Bound states of a network with twelve attractive vertices and four leads

The wires are CF, DE, HJ of length 1; FI, HK, IM, LM of length 2; AB, AC, AD, BG, DG, EH, FJ, GJ, KL of length 3. Half-infinite leads start at D, H, J and L. A continuous ψ has the energy ∫ψ′² + Σαψ(vertex)², with α = −3/2 at A and G; α = −1 at B, C, D, E, I, L and M; α = −1/2 at F, J and K; α = 0 at H. Count the levels λ = −κ² below the continuum, and bound them.

Bounds on λ and κ are rounded outwards (lower ones down, upper ones up), and for the supersolution κ coth κℓ is rounded down and κ/sinh κℓ up. Percentages and factors come from the printed bounds, and are rounded up.

For given vertex values, named after the vertices, the least energy is approached with ψ linear on the wires and nearly constant on the leads:

−A²/2 − B²/3 + C²/3 + 2D²/3 + E²/3 + 4F²/3 − G²/2 + 11H²/6 + 7J²/6 + K²/3 − L²/6 − 2AB/3 − 2AC/3 − 2AD/3 − 2BG/3 − 2CF − 2DE − 2DG/3 − 2EH/3 − FI − 2FJ/3 − 2GJ/3 − 2HJ − HK − IM − 2KL/3 − LM
= −(1/3)(B + A + G)² + (1/3)(C − A − 3F)² + (1/3)(E − 3D − H)² + (1/3)(K − 3H/2 − L)² − (1/2)(L + H + M)² + (1/2)(M + H − I)² − (1/2)(I + F − H)² − (1/2)(A + 2D/3 + 2F − 2G/3)² − (19/9)(D − 6F/19 + 5G/19 + 9H/19)² + (119/114)(F − 96G/119 − 93H/119 − 38J/119)² − (341/714)(G + 282H/341 + 430J/341)² + (1927/1364)(H − 1040J/1927)² + (5427/3854)J².

With six negative squares, there are exactly six negative levels.

Cutting every wire at its midpoint lowers all levels, and forcing ψ = 0 at a vertex's neighbours raises the lowest. Either way, each attractive vertex is left at the centre of a star, whose κ solves one equation.

vertex | cut star | pinned star
A, G | κ[3 tanh(3κ/2)] = 3/2, κ ≤ 0.661 | κ[3 coth(3κ)] = 3/2, κ ≥ 0.429
B | κ[2 tanh(3κ/2)] = 1, κ ≤ 0.661 | κ[2 coth(3κ)] = 1, κ ≥ 0.429
C, E | κ[tanh(κ/2) + tanh(3κ/2)] = 1, κ ≤ 0.816 | unbound: Σ1/ℓ = 4/3 ≥ 1
D | κ[1 + tanh(κ/2) + 2 tanh(3κ/2)] = 1, κ ≤ 0.428 | unbound: Σ1/ℓ = 5/3 ≥ 1
F | κ[tanh(κ/2) + tanh(κ) + tanh(3κ/2)] = 1/2, κ ≤ 0.426 | unbound: Σ1/ℓ = 11/6 ≥ 1/2
I, M | κ[2 tanh(κ)] = 1, κ ≤ 0.772 | unbound: Σ1/ℓ = 1 ≥ 1
J | κ[1 + tanh(κ/2) + 2 tanh(3κ/2)] = 1/2, κ ≤ 0.265 | unbound: Σ1/ℓ = 5/3 ≥ 1/2
K | κ[tanh(κ) + tanh(3κ/2)] = 1/2, κ ≤ 0.475 | unbound: Σ1/ℓ = 5/6 ≥ 1/2
L | κ[1 + tanh(κ) + tanh(3κ/2)] = 1, κ ≤ 0.484 | κ[1 + coth(2κ) + coth(3κ)] = 1, κ ≥ 0.136

So −0.666 ≤ λ₁ ≤ −0.184.

For given vertex values, the least energy plus κ²∫ψ² is a quadratic form. Its matrix Q has the diagonal α + κ×(leads) + Σκ coth κℓ and the off-diagonals −κ/sinh κℓ. At κ = 0.67, (κ coth κℓ, κ/sinh κℓ) is (1.145, 0.929) for ℓ = 1; (0.768, 0.377) for ℓ = 2; (0.694, 0.183) for ℓ = 3. Rounded down and applied to (13, 9, 28, 4, 5, 22, 6, 2, 50, 3, 5, 17, 48), Q gives

A: 0.582×13 − 0.183×(9 + 28 + 4) = 0.063
B: 0.388×9 − 0.183×(13 + 6) = 0.015
C: 0.839×28 − 0.183×13 − 0.929×22 = 0.675
D: 2.203×4 − 0.183×(13 + 6) − 0.929×5 = 0.69
E: 0.839×5 − 0.929×4 − 0.183×2 = 0.113
F: 2.107×22 − 0.929×28 − 0.377×50 − 0.183×3 = 0.943
G: 0.582×6 − 0.183×(9 + 4 + 3) = 0.564
H: 3.277×2 − 0.183×5 − 0.929×3 − 0.377×5 = 0.967
I: 0.536×50 − 0.377×(22 + 48) = 0.41
J: 2.703×3 − 0.183×(22 + 6) − 0.929×2 = 1.127
K: 0.962×5 − 0.377×2 − 0.183×17 = 0.945
L: 1.132×17 − 0.183×5 − 0.377×48 = 0.233
M: 0.536×48 − 0.377×(50 + 17) = 0.469

Such a positive vector with no negative row (a supersolution) makes Q positive semidefinite, so λ₁ ≥ −0.4489. In general Q has one negative pivot for each level below −κ². Take the pivots from A to M.

At κ = 0.662 they are 0.562, 0.314, 0.757, 2.10, 0.417, 0.940, 0.399, 3.17, 0.371, 2.23, 0.899, 1.07, 7.3×10⁻⁶, and at 0.661 the negative one is M's −0.0057, so −0.4383 ≤ λ₁ ≤ −0.4369.
At κ = 0.612 they are 0.432, 0.195, 0.629, 1.85, 0.289, 0.527, −0.036, 3.52, 0.895, 3.08, 0.820, 0.935, 0.030, and at 0.611 the negative ones are G's −0.059 and M's −0.0024, so −0.3746 ≤ λ₂ ≤ −0.3733.
At κ = 0.507 they are 0.174, −0.196, 0.826, 1.85, 0.146, 0.582, 2.4×10⁻⁵, −243, 36.2, 1.70, 0.631, 0.640, 0.0057, and at 0.506 the negative ones are B's −0.20, G's −0.0080 and M's −0.014, so −0.2571 ≤ λ₃ ≤ −0.2560.
At κ = 0.464 they are 0.075, −0.752, 0.649, 1.63, 0.026, 0.209, −0.699, 0.511, 0.316, 0.376, −1.09, 0.681, 0.052, and at 0.463 the negative ones are B's −0.78, G's −0.76, J's −1.0 and M's −0.35, so −0.21530 ≤ λ₄ ≤ −0.21436.
At κ = 0.386 they are −0.088, 0.759, 0.456, 1.30, −0.210, −0.436, 0.476, 2.85, −0.167, 2.78, 0.485, 0.303, 0.018, and at 0.385 the negative ones are A's −0.090, E's −0.21, F's −0.45, I's −0.18 and M's −0.010, so −0.14900 ≤ λ₅ ≤ −0.14822.
At κ = 0.224 they are −0.354, 0.035, −1.43, 1.51, −0.251, 3.81, −0.376, 2.26, 0.376, 1.23, 0.279, −0.205, 0.0073, and at 0.223 the negative ones are A's −0.36, C's −1.5, E's −0.26, G's −0.38, L's −0.21 and M's −0.018, so −0.05018 ≤ λ₆ ≤ −0.04972.

Against those upper bounds, κ² of the deepest cut stars overstates the binding energies by at most 53%, 79%, a factor of 2.4, a factor of 2.8, a factor of 3.0 and a factor of 8.8, and the supersolution, with κ set just above the numerical ground state's, overstates the first by at most 2.8%.